Stability against breakup of a biexciton on an ionized donor with hole mass 8 and electron mass 1 in a plane

Five point charges move in a continuous plane, with H = Σ pᵢ²/2mᵢ + Σᵢ<ⱼ qᵢqⱼ/rᵢⱼ and ħ = 1. Particles 1 to 5 have charges +1, +1, +1, −1, −1 and masses ∞, 8, 8, 1, 1. E is the bottom of the spectrum, with identical particles symmetric in space. Labels such as 14 name groups of particles. Is there a bound state, and by how much?

All bounds are rounded outwards (lower ones down, upper ones up). Percentages come from the printed numbers and, except the first trial function's, are rounded down.

By the HVZ theorem the continuum starts at the lowest breakup into two fragments. A trial energy proves binding only against lower bounds on those. A fragment with no attraction counts as 0, and a pair with attraction −g/r and ν = 1/mᵢ + 1/mⱼ has −2g²/ν. Triples are bounded below by a verified local energy (Barta) or by their pairs, and quadruples by a splitting into triples. Upper bounds come from Gaussians or from their own breakups. Rounded outwards:
14, 15: g = 1, ν = 1, energy −2
24, 25, 34, 35: g = 1, ν = 1.125, energy [−1.7778, −1.7777]
124, 125, 134, 135: [−2.3849, −2.3576], at least 17% below its pair 14
145: [−2.2576, −2.2402], at least 12% below its pair 14
234, 235: [−2.1492, −2.1384], at least 20% below its pair 24
245, 345: [−1.9989, −1.9833], at least 11% below its pair 24
1234, 1235: [−3.2780, −2.3576]
1245, 1345: [−5.6506, −4.4887]
2345: [−5.0378, −4.0986]

The breakups, up to symmetry, are:
fragments | their charges | energy
1245 + 3 | 0, +1 | [−5.6506, −4.4887]
234 + 15 | +1, 0 | [−4.1492, −4.1384]
124 + 35 | +1, 0 | [−4.1627, −4.1353]
2345 + 1 | 0, +1 | [−5.0378, −4.0986]
1234 + 5 | +2, −1 | [−3.2780, −2.3576]
145 + 23 | −1, +2 | [−2.2576, −2.2402]
245 + 13 | −1, +2 | [−1.9989, −1.9833]
123 + 45 | +3, −2 | 0
The threshold is in [−5.6506, −4.4887].

A first trial function is exp(−Σ aᵢⱼrᵢⱼ²), with a₁₄ = a₁₅ = 0.64, a₂₄ = a₂₅ = a₃₄ = a₃₅ = 0.25 and the rest zero. Its kinetic energy is Σaν ≈ (2 × 0.64 × 1 + 4 × 0.25 × 1.125) ≈ 2.41. Each ⟨1/r⟩ is √(2π/Ω), where Ω is the pair's resistance in a network of conductances aᵢⱼ: Ω₁₂ = Ω₁₃ = 2.781, Ω₁₄ = Ω₁₅ = 1.220, Ω₂₃ = 4.000, Ω₂₄ = Ω₂₅ = Ω₃₄ = Ω₃₅ = 2.439, Ω₄₅ = 1.754. The potential energy is 2 × 1.503 − 2 × 2.269 + 1.253 − 4 × 1.605 + 1.893 ≈ −4.81. The total, about −2.40, is 58% short of −5.6506.

Sums of such Gaussians, symmetrized and with every aᵢⱼ locally optimized as a random search adds terms, under a growing cap on their widths, give in ball arithmetic the upper bounds U. Margins are relative, and rounded down.
Gaussians | U | margin below −5.6506 | below −4.4887 (no proof) | seconds
1 | −3.31 | −41.5% | −26.3% | 0.04
4 | −4.50 | −20.4% | 0.251% | 0.2
12 | −4.97 | −12.1% | 10.7% | 0.7
35 | −5.1107 | −9.56% | 13.8% | 1.8
100 | −5.1405 | −9.03% | 14.5% | 6.1
300 | −5.1459 | −8.94% | 14.6% | 38

The best U is 0.66 below the fragments' own upper bound, but two upper bounds prove nothing. Binding stays unproved until 1245 + 3 can be shown to lie above −5.1459. A separate splitting of H into triples gives E ≥ −8.369, so the binding energy is at most 3.89.

In the last trial state (⟨1/r⟩ is rounded so as to raise the energy, and ⟨r⟩ is uncertified):
pairs | qᵢqⱼ | ⟨1/r⟩ | ⟨r⟩ | ⟨r⟩ of the pair alone
12, 13 | +1 | 1.7371 | 0.713 | –
14, 15 | −1 | 3.2553 | 0.582 | 0.500
23 | +1 | 1.4094 | 0.920 | –
24, 25, 34, 35 | −1 | 2.6510 | 0.709 | 0.563
45 | +1 | 1.9398 | 0.800 | –